Lehmann's bounds on two ¹Ag levels of LiH₄⁵⁺ (flat bow tie, R = 1.5 bohr)

Two electrons move in the continuum around fixed nuclei: the equilateral triangles Li–H(1)–H(2) and Li–H(3)–H(4), of side R, point in opposite directions from Li, in one plane, with H(1) on the same side as H(3), where R = 1.5. In atomic units Ĥ = h₁ + h₂ + 1/r₁₂, with h = −∇²/2 − 3/r_Li − 1/r_H(1) − 1/r_H(2) − 1/r_H(3) − 1/r_H(4). Energies omit the nuclear repulsion, 2·1/1.5 + 4·3/1.5 + 2·1/2.598 + 2·1/3 ≈ 10.770. The point group is D2h, with Li at (0, 0, 0) and H(1) at (−1.30, 0.75, 0) and the others placed by symmetry. In the sector ¹Ag (totally symmetric), the levels are E₀ ≤ E₁ ≤ …, with each multiplet counted once. Enclose the lowest few together.

Energy bounds are rounded outwards (lower ones and ρ down, upper ones up), and certified gaps are rounded up. The height above E₀ and its percentage come from the printed bounds.

The states of h below −1.12 are counted by the eigenvalues above 1 of its Birman–Schwinger kernel. Expanding that in 1925 Sturmians, with a bound on the rest, shows that eigenvalue number 31 is at most 0.978, so there are only 30: 8×ag + 5×b₃u + 5×b₂u + 5×b₁u + 2×b₁g + 2×b₂g + 2×b₃g + au. Gaussian orbitals |i⟩ approximate those, and 2×b₂u + 2×b₁u + b₁g + 4×ag + b₂g + b₃u + b₃g more allow for correlation. Bounds on their residuals prove h ≥ Σ eᵢ|i⟩⟨i| − 1.12(1 − P), where P projects on all 42. These are the main ones used below, with their radius about the centre of charge, their mean inverse distance from each kind of centre (which shows where they sit) and their e:

orbital | √⟨r²⟩ | ⟨1/r_Li⟩ | ⟨1/r_H(1)⟩ | e
1ag | 0.579 | 3.00 | 0.67 | −7.174
2ag | 1.63 | 0.99 | 0.73 | −3.626
3ag | 1.9 | 0.66 | 0.55 | −2.457
4ag | 2.1 | 0.56 | 0.47 | −2.114
5ag | 3.0 | 0.56 | 0.41 | −1.875
6ag | 3.6 | 0.38 | 0.34 | −1.400
7ag | 3.9 | 0.35 | 0.30 | −1.274

Without repulsion a configuration has its bare energy, the sum of its e. A state with an electron outside P is only known to lie above −7.174 − 1.12 = −8.294, a ceiling on every bound from these orbitals. Bazley's projection restores part of the repulsion: by Cauchy–Schwarz, 1/r₁₂ is at least the operator that is (Q r₁₂ Q)⁻¹ on a set Q of configurations and 0 elsewhere, so that replacement lowers every level.

Alone in Q, a configuration is lifted by 1/⟨r₁₂⟩, which is less than its true ⟨1/r₁₂⟩, while the others stay at their bare energies. The lowest few are:

sector | configuration | bare | ⟨r₁₂⟩ | bare + 1/⟨r₁₂⟩ | ⟨1/r₁₂⟩
¹Ag | (1ag)² | −7.174 − 7.174 = −14.348 | 0.7309 | −12.98 | 1.87
¹Ag | 1ag 2ag | −7.174 − 3.626 = −10.800 | 1.593 | −10.17 | 0.903
¹Ag | 1ag 3ag | −7.174 − 2.457 = −9.631 | 1.897 | −9.10 | 0.642
¹Ag | 1ag 4ag | −7.174 − 2.114 = −9.288 | 2.078 | −8.81 | 0.566
¹Ag | 1ag 5ag | −7.174 − 1.875 = −9.049 | 2.846 | −8.70 | 0.506
¹Ag | 1ag 6ag | −7.174 − 1.400 = −8.574 | 3.453 | −8.28 | 0.373
¹Ag | 1ag 7ag | −7.174 − 1.274 = −8.448 | 3.705 | −8.18 | 0.347

That projection supplies a ρ ≤ Eₙ. Take the lowest n Ritz functions ψ of K correlated Gaussians, with upper bounds λ and residuals r = (Ĥ − λ)ψ. If their matrix of (Ĥ − x)(Ĥ − ρ) has k negative eigenvalues, then at least k levels lie between x and ρ, so Eₙ₋ₖ > x. That is Lehmann's bound. Even with half its kinetic energy, h is certified to stay above −13. So with T the electrons' kinetic energy and any s > 0, Ĥ + c ≥ (T + s)/2 for c = 26 + s/2. Dividing the product by Ĥ + c gives a weighted bound, in which (ρ + c)μ takes the place of ‖r‖² when x is near λ, for a certified μ ≥ 2⟨r|(T + s)⁻¹|r⟩. For comparison, "one by one" estimates the gap from applying that to single functions from the top down, each taking as its ρ the better of the result for the level above and Bazley's bound on it.

¹Ag has 12·13/2 (ag⊗ag) + 6·7/2 (b₃u⊗b₃u) + 7·8/2 (b₂u⊗b₂u) + 7·8/2 (b₁u⊗b₁u) + 3·4/2 (b₁g⊗b₁g) + 3·4/2 (b₂g⊗b₂g) + 3·4/2 (b₃g⊗b₃g) + 1·2/2 (au⊗au) = 174 configurations. With Q made from the lowest orbitals:

orbitals | size of Q | E₀ ≥ | E₁ ≥ | E₂ ≥
1 | 1 | −12.980 | −10.800 | −9.631
2 | 2 | −12.976 | −10.800 | −9.631
3 | 4 | −12.920 | −10.111 | −9.631
4 | 5 | −12.918 | −10.108 | −9.631
6 | 7 | −12.914 | −10.107 | −9.631
9 | 13 | −12.905 | −10.104 | −9.288
13 | 25 | −12.888 | −10.075 | −9.093
30 | 91 | −12.874 | −10.064 | −9.075
36 | 124 | −12.860 | −10.060 | −9.059
42 | 174 | −12.760 | −9.996 | −9.051

Take n = 2, ρ = −9.051, s = 5 and c = 28.5. In brackets is each Ritz value's gap to its weighted lower bound, with both rounded outwards:

K | λ₀ | λ₁ | seconds
8 | −12.582 (0.462) | −9.869 (2.617) | 0.5
16 | −12.619 (0.096) | −9.929 (0.605) | 1.0
32 | −12.625 (0.015) | −9.941 (0.091) | 3.0
64 | −12.6267 (0.0015) | −9.943 (0.014) | 9.3
128 | −12.62683 (0.00019) | −9.9432 (0.0015) | 37
256 | −12.626847 (0.000024) | −9.94329 (0.00019) | 140

At K = 256, the certified gaps compare with the estimates from the matrix's diagonal alone:

level | ‖r‖²/(ρ − λ) | unweighted gap | μ(ρ + c)/(ρ − λ) | weighted gap | one by one
E₀ | 0.402/3.575847 ≈ 0.11 | 0.12 | 4.39×10⁻⁶·19.449/3.575847 ≈ 2.4×10⁻⁵ | 0.000024 | 3.0×10⁻⁵
E₁ | 0.429/0.89229 ≈ 0.48 | 0.49 | 8.56×10⁻⁶·19.449/0.89229 ≈ 0.00019 | 0.00019 | 0.00019

level | leading configurations (uncertified) | best enclosure | height above E₀
E₀ | (1ag)² 96% | [−12.626871, −12.626847] | —
E₁ | 1ag 2ag 93% | [−9.94348, −9.94329] | [2.683367, 2.683581] (±0.0040%)